12 repelling beads joined by 11 springs into a tree

Classical beads a to l move in three dimensions. Each of the springs ab, bc, cd, cl, de, dg, di, dk, ef, gh, ij has the energy r²/2, and each of the 66 pairs of beads adds 1/r, r being their distance. Springs can cross. Enclose the lowest energy E₀.

Bounds are rounded outwards (lower ones down, upper ones up), the best c down, and energies in other dimensions up. Unless stated otherwise, gaps come from the printed bounds, and shares of the gap are rounded so that they add up.

For any w > 0, 1/r ≥ m(w) − wr²/2 with m = (3/2)w^(1/3), and equality at w = 1/r³. Giving each pair a weight w leaves Σ m(w) plus a quadratic form in the positions, with the matrix Ω = L − L(w), where L is the springs' graph Laplacian and L(w) that of the weights. So Ω ⪰ 0 proves E₀ ≥ Σ m(w).

Equal weights. The degrees are 1, 2, 3, 5, 2, 1, 2, 1, 2, 1, 1, 1, and det(λ − L) = λ(λ − 2)(λ² − 3λ + 1)²(λ⁶ − 14λ⁵ + 68λ⁴ − 142λ³ + 130λ² − 50λ + 6). Its lowest nonzero root, 0.21385, must cover the eigenvalue 12w of L(w), so w = 0.01782 (rounded down) and E₀ ≥ 25.85.

Paths. There are 11, 17, 22, 13, 3 pairs at graph distances D = 1, 2, 3, 4, 5. Try w = c/D³. By Cauchy–Schwarz a pair's r² is at most D times the sum of r² along a shortest path, so it loads each spring there by c/D², shared equally among such paths. The loads, divided by c, are
cd: 1 + 6/4 + 12/9 + 10/16 + 3/25 = 4.5783
de dg di: 1 + 5/4 + 8/9 + 5/16 + 1/25 = 3.4914
bc: 1 + 3/4 + 6/9 + 7/16 + 3/25 = 2.9742
dk: 1 + 4/4 + 5/9 + 1/16 = 2.6181
cl: 1 + 2/4 + 5/9 + 3/16 = 2.2431
ef gh ij: 1 + 1/4 + 4/9 + 4/16 + 1/25 = 1.9844
ab: 1 + 1/4 + 2/9 + 4/16 + 3/25 = 1.8422
Loads up to 1 keep Ω ⪰ 0, so c ≈ 0.2184. The unrounded c gives m ≈ 0.9033, 0.4517, 0.3011, 0.2258, 0.1807 and E₀ ≥ 27.71. Testing Ω directly allows c = 0.3422, for 32.19.

Free weights. E is convex in the Gram matrix of the beads, so its minimum in 11 dimensions is easy to find, and its unrounded distances give the best w, here rounded down.
pairs | D | r | w | m | r in 3D
ab | 1 | 1.195 | 0.585 | 1.2545 | 1.20
bc | 1 | 1.516 | 0.286 | 0.9883 | 1.52
cd | 1 | 1.957 | 0.133 | 0.7657 | 1.98
cl | 1 | 1.251 | 0.51 | 1.1984 | 1.25
de dg di | 1 | 1.636 | 0.228 | 0.9164 | 1.61–1.66
dk | 1 | 1.324 | 0.431 | 1.1331 | 1.29
ef gh ij | 1 | 1.228 | 0.539 | 1.2207 | 1.23
ac | 2 | 2.710 | 0.0502 | 0.5533 | 2.71
bd | 2 | 3.337 | 0.0269 | 0.4494 | 3.37
bl | 2 | 1.943 | 0.136 | 0.7714 | 1.91
ce cg ci | 2 | 2.995 | 0.0372 | 0.5007 | 2.82–3.22
ck | 2 | 2.549 | 0.0603 | 0.5882 | 2.28
df dh dj | 2 | 2.864 | 0.0425 | 0.5235 | 2.84–2.89
dl | 2 | 2.850 | 0.0432 | 0.5263 | 2.88
eg ei gi | 2 | 2.542 | 0.0608 | 0.5898 | 2.35–2.71
ek gk ik | 2 | 2.248 | 0.088 | 0.6672 | 1.97–2.90
ad | 3 | 4.502 | 0.0109 | 0.3326 | 4.54
al | 3 | 2.928 | 0.0398 | 0.5121 | 2.89
be bg bi | 3 | 4.246 | 0.013 | 0.3527 | 4.12–4.69
bk | 3 | 3.730 | 0.0192 | 0.4017 | 3.44
cf ch cj | 3 | 4.058 | 0.0149 | 0.3691 | 3.83–4.33
eh ej fg fi gj hi | 3 | 3.577 | 0.0218 | 0.4190 | 3.33–3.78
el gl il | 3 | 3.740 | 0.0191 | 0.4010 | 3.49–4.34
fk hk jk | 3 | 3.311 | 0.0275 | 0.4528 | 3.00–4.12
kl | 3 | 3.415 | 0.0251 | 0.4392 | 3.16
ae ag ai | 4 | 5.346 | 0.00654 | 0.2805 | 5.24–5.88
ak | 4 | 4.815 | 0.00895 | 0.3114 | 4.52
bf bh bj | 4 | 5.187 | 0.00716 | 0.2891 | 5.00–5.79
fh fj hj | 4 | 4.438 | 0.0114 | 0.3376 | 4.13–4.69
fl hl jl | 4 | 4.698 | 0.00964 | 0.3192 | 4.34–5.51
af ah aj | 5 | 6.212 | 0.00417 | 0.2414 | 6.04–6.96
Ω has the diagonal 0.273, 0.886, 1.804, 3.544, 0.904, 0.289, 0.904, 0.289, 0.904, 0.289, 0.109, 0.16, and exact elimination finds only the positive pivots 0.273, 0.256, 0.204, 0.700, 0.597, 0.003, 0.440, 0.001, 0.03, 0.0005, 0.0004. So E₀ ≥ 35.12. Weights of 14 digits (0.02 s) give 35.14, and with the best of 150 descents in 3D,
35.14 ≤ E₀ ≤ 35.34.

Relative to the upper bound, the gap is 27% with equal weights, 22% with paths, 8.9% with the best c and 0.57% with free weights. The relaxed optimum spans 5 dimensions (numerically), with Σx² = 42.3, 13.1, 13.1, 3.02, 2.35 along its principal axes. The trial has Σx² = 45.9, 17.1, 12.3. Of the gap, from unrounded values, 0.4% is the quadratic form Ω, and the tangents lose 99.6%, led by the rows of ek (36.8%), fk (17.2%) and el (6.2%). The best energies found in 1D (47.75) and in 2D (35.93) obey the same bound.